Electron capture from hydrogen (n = 2) into B⁴⁺ (n = 8)

An electron in ℝ³ has H = −½Δ − 5/r_A − 1/r_B in atomic units, with A and B fixed R apart. In ξ = (r_A+r_B)/R and η = (r_B−r_A)/R, the level 8iσ of BH⁵⁺ has axial angular momentum m = 0, one node in ξ and 6 nodes in η, and 9kσ has one more in η (the names are those of the united atom). How close do their energies E come for 40 ≤ R ≤ 60?

Bounds are rounded outwards (lower ones down, upper ones up). Percentages and the tables' bounds on the gap come from the printed numbers.

A's n = 8 parabolic state with n₁ = 1, n₂ = 6 has E ≈ −25/128 − 1/R − 12/R² − 2784/(25R³), and B's n = 2 state with n₂ = 0 has E ≈ −1/8 − 5/R + 15/R² − 30/R³. To order 1/R these uncertified curves meet at 4/(9/128) = 56.9, and with all their terms at 48.5. Their combinations have 6 + 0 = 6 or 7 nodes in η.

With E = −2p²/R², 2r_Ar_B(H−E) is the sum of X = −∂(ξ²−1)∂ + p²(ξ²−1) − 6Rξ on ξ > 1 and Y = −∂(1−η²)∂ + p²(1−η²) − 4Rη on |η| < 1. Both levels use X's second eigenvalue α, with Y's seventh or eighth β. Those never coincide, so 8iσ and 9kσ can't cross. As α + β grows with p and vanishes at a level, the level is above a trial energy exactly when α + β > 0 there. On Laguerre and Legendre series, X and Y are diagonal plus a sum of squares. Dropping the squares beyond a cut gives exact floors under α and β, and zeroing the coefficients beyond it gives ceilings.
At R = 48.5165 and p = 16.1722, 8iσ has α ≤ −218.3640 and β ≤ 218.3637, so α + β ≤ −0.0003, and 9kσ has α ≥ −218.3641 and β ≥ 218.3657, so α + β ≥ 0.0016. In Y, 261.5(1−η²) − 194.1η crests at η = −0.37 with the value 297.5, 79.1 above 8iσ's β ≈ 218.4, so the electron has to tunnel from B to A.

At 48.5165, cuts at N Laguerre and L Legendre terms give:
N | L | 8iσ | 9kσ | apart by at least | time
3 | 21 | [−0.234, −0.221] | [−0.231, −0.219] | overlap | 10 ms
4 | 24 | [−0.22271, −0.22221] | [−0.22234, −0.22210] | overlap | 10 ms
4 | 27 | [−0.22234, −0.22221] | [−0.22227, −0.22221] | overlap | 20 ms
5 | 27 | [−0.2222279, −0.2222233] | [−0.2222225, −0.2222200] | 0.0000008 | 20 ms
5 | 30 | [−0.22222438, −0.22222375] | [−0.22222117, −0.22222058] | 0.00000258 | 20 ms
6 | 30 | [−0.22222383, −0.22222380] | [−0.22222065, −0.22222063] | 0.00000315 | 20 ms

From 40 to 60 the two trade places. The last column has each one's probability (uncertified) of being on B's side of the crest in Y's potential.
R | 8iσ | 9kσ | gap ≤ | on B
40 | [−0.242, −0.241] | [−0.231, −0.230] | 0.012 | >0.99, <0.01
48.51 | [−0.2222349, −0.2222348] | [−0.2222266, −0.2222265] | 8.4×10⁻⁶ | 0.96, 0.04
48.515 | [−0.2222261, −0.2222260] | [−0.2222224, −0.2222223] | 3.8×10⁻⁶ | 0.74, 0.26
48.5165 | [−0.222223810, −0.222223809] | [−0.222220639, −0.222220638] | 3.18×10⁻⁶ | 0.50, 0.50
48.518 | [−0.2222221, −0.2222220] | [−0.2222185, −0.2222184] | 3.7×10⁻⁶ | 0.26, 0.74
48.522 | [−0.2222187, −0.2222186] | [−0.2222115, −0.2222114] | 7.3×10⁻⁶ | 0.05, 0.95
60 | [−0.216, −0.215] | [−0.205, −0.204] | 0.012 | <0.01, >0.99

A table says nothing between its rows, but the product RE falls as R grows, by the virial theorem. So on a stretch [x, y] the gap is at least (y × 9kσ's floor at y − x × 8iσ's ceiling at x)/y. For instance,
on [57.2, 60], (57.2×0.217 − 60×0.205)/60 ≥ 0.00187;
on [55.1, 57.2], (55.1×0.2182 − 57.2×0.2082)/57.2 ≥ 0.00198;
on [53.5, 55.1], (53.5×0.219 − 55.1×0.2112)/55.1 ≥ 0.00144;
on [48.51662, 48.5169], (48.51662×0.2222236 − 48.5169×0.2222201)/48.5169 ≥ 2.21×10⁻⁶;
on [48.51634, 48.51662], (48.51634×0.222224 − 48.51662×0.2222205)/48.51662 ≥ 2.21×10⁻⁶;
on [48.51605, 48.51634], (48.51605×0.2222244 − 48.51634×0.2222209)/48.51634 ≥ 2.17×10⁻⁶;
on [41.2, 43], (41.2×0.2384 − 43×0.2269)/43 ≥ 0.00152;
on [40, 41.2], (40×0.2416 − 41.2×0.2288)/41.2 ≥ 0.00576.
76 stretches prove a gap of at least 2.00×10⁻⁶, 106 stretches (1.7 s) prove 2.90×10⁻⁶, and 179 stretches (3.0 s) prove 3.12×10⁻⁶. So the least gap is in [3.12×10⁻⁶, 3.18×10⁻⁶], which fixes it to 1.9%; its top end is 0.0025% of hydrogen's n = 2 binding energy.

The slopes of the two series differ by 4/R² − 54/R³ − 244/R⁴ = 0.00118 at R = 48.5. With that, Landau–Zener theory (no bound) gives even odds of capture in one passage at the radial speed π(3.18×10⁻⁶)²/(2 ln 2 × 0.00118) = 1.9×10⁻⁸.